The order of the low levels of BeLiHe⁷⁺ (line with spacings R and 3R/2, R = 0.8 bohr)

Two electrons move in the continuum around fixed nuclei: Be, He and Li lie on a line in that order, with spacings R and 3R/2, where R = 0.8. In atomic units Ĥ = h₁ + h₂ + 1/r₁₂, with h = −∇²/2 − 4/r_Be − 2/r_He − 3/r_Li. Energies omit the nuclear repulsion, 8/0.8 + 6/1.2 + 12/2 = 21. The point group is C∞v, of whose rotations about the z axis only multiples of 45° are used to sort the states. Levels are numbered 1¹Σ⁺, 2¹Σ⁺, … in each sector. How much of their order can be proved?

Bounds are rounded outwards (lower ones down, upper ones up). Gaps come from the printed numbers.

The states of h below −1.97 are counted by the eigenvalues above 1 of its Birman–Schwinger kernel. Expanding that in 1950 Sturmians, with a bound on the rest, shows that eigenvalue number 29 is at most 0.979, so there are only 28: 10×σ + 5×π + 3×δ + φ. Gaussian orbitals |i⟩ approximate those, and 3×π + 5×σ + δ more allow for correlation. Bounds on their residuals prove h ≥ Σ eᵢ|i⟩⟨i| − 1.97(1 − P), where P projects on all 41. These are the main ones used below, with their radius about the centre of charge, their mean inverse distance from each kind of centre (which shows where they sit) and their e:

orbital | √⟨r²⟩ | ⟨1/r_Be⟩ | ⟨1/r_He⟩ | ⟨1/r_Li⟩ | e
1σ | 0.876 | 3.83 | 1.45 | 0.53 | −12.174
2σ | 1.02 | 0.87 | 1.45 | 2.16 | −8.589
3σ | 0.996 | 1.22 | 1.89 | 1.75 | −7.307
1π | 1.14 | 1.10 | 1.10 | 0.62 | −5.478
4σ | 1.6 | 1.07 | 0.83 | 0.50 | −4.588
2π | 1.5 | 0.75 | 0.78 | 0.86 | −4.144
5σ | 1.8 | 0.72 | 0.79 | 0.71 | −3.776

Without repulsion a configuration has its bare energy, the sum of its e. A state with an electron outside P is only known to lie above −12.174 − 1.97 = −14.144, a ceiling on every bound from these orbitals. Bazley's projection restores part of the repulsion: by Cauchy–Schwarz, 1/r₁₂ is at least the operator that is (Q r₁₂ Q)⁻¹ on a set Q of configurations and 0 elsewhere, so that replacement lowers every level. Here Q holds all 1681 products, and the true Ĥ in the same space gives upper bounds (26 s). Each gap is relative to the level's distance below the one-electron ion at −12.172.

level | leading configuration (uncertified) | its bare energy | lower | upper | gap
1¹Σ⁺ | (1σ)² 97% | −12.174 − 12.174 = −24.348 | −22.293 | −22.112 | 1.8%
1³Σ⁺ | 1σ 2σ 97% | −12.174 − 8.589 = −20.763 | −20.082 | −20.068 | 0.18%
2¹Σ⁺ | 1σ 2σ 90% | −12.174 − 8.589 = −20.763 | −20.002 | −19.973 | 0.37%
2³Σ⁺ | 1σ 3σ 96% | −12.174 − 7.307 = −19.481 | −18.550 | −18.521 | 0.46%
3¹Σ⁺ | 1σ 3σ 89% | −12.174 − 7.307 = −19.481 | −18.245 | −18.133 | 1.9%
1³Π | 1σ 1π 96% | −12.174 − 5.478 = −17.652 | −16.724 | −16.707 | 0.37%
1¹Π | 1σ 1π 92% | −12.174 − 5.478 = −17.652 | −16.638 | −16.602 | 0.81%
4¹Σ⁺ | (2σ)² 90% | −8.589 − 8.589 = −17.178 | −15.982 | −15.919 | 1.7%
3³Σ⁺ | 1σ 4σ 96% | −12.174 − 4.588 = −16.762 | −15.953 | −15.935 | 0.48%
5¹Σ⁺ | 1σ 4σ 87% | −12.174 − 4.588 = −16.762 | −15.870 | −15.825 | 1.2%
2³Π | 1σ 2π 94% | −12.174 − 4.144 = −16.318 | −15.640 | −15.620 | 0.58%
2¹Π | 1σ 2π 90% | −12.174 − 4.144 = −16.318 | −15.591 | −15.552 | 1.2%
4³Σ⁺ | 1σ 5σ 85% | −12.174 − 3.776 = −15.950 | −15.359 | −15.345 | 0.44%

The same calculation puts every other level at −15.331 or above, so exactly 5·1 + 2·2 + 4·3 + 2·6 = 33 states lie lower, counting each level's spin and spatial degeneracy. The proved order is 1¹Σ⁺ < 1³Σ⁺ < 2¹Σ⁺ < 2³Σ⁺ < 3¹Σ⁺ < 1³Π < 1¹Π < {4¹Σ⁺, 3³Σ⁺} < 5¹Σ⁺ < 2³Π < 2¹Π < 4³Σ⁺, with overlapping enclosures in braces.

Separate Temple–Lehmann bounds with correlated Gaussians narrow 1¹Σ⁺ to [−22.1231279, −22.1230631], 1³Σ⁺ to [−20.069787, −20.069500] and 1³Π to [−16.71117, −16.70959].

Where one configuration makes up at least half of both a triplet and a singlet of the same symmetry, the best of these enclosures test Hund's rule. The means are those of the pure configuration in each spin:

configuration | levels | ⟨r₁₂⟩ | ⟨1/r₁₂⟩ | singlet − triplet | lower level
1σ 2σ | 1³Σ⁺, 2¹Σ⁺ | 1.59, 1.52 | 0.736, 0.911 | [0.067500, 0.096787] | triplet
1σ 3σ | 2³Σ⁺, 3¹Σ⁺ | 1.38, 1.28 | 0.925, 1.26 | [0.276, 0.417] | triplet
1σ 1π | 1³Π, 1¹Π | 1.19, 1.11 | 0.999, 1.18 | [0.07159, 0.10917] | triplet
1σ 4σ | 3³Σ⁺, 5¹Σ⁺ | 1.37, 1.34 | 0.865, 1.03 | [0.065, 0.128] | triplet
1σ 2π | 2³Π, 2¹Π | 1.75, 1.73 | 0.705, 0.771 | [0.029, 0.088] | triplet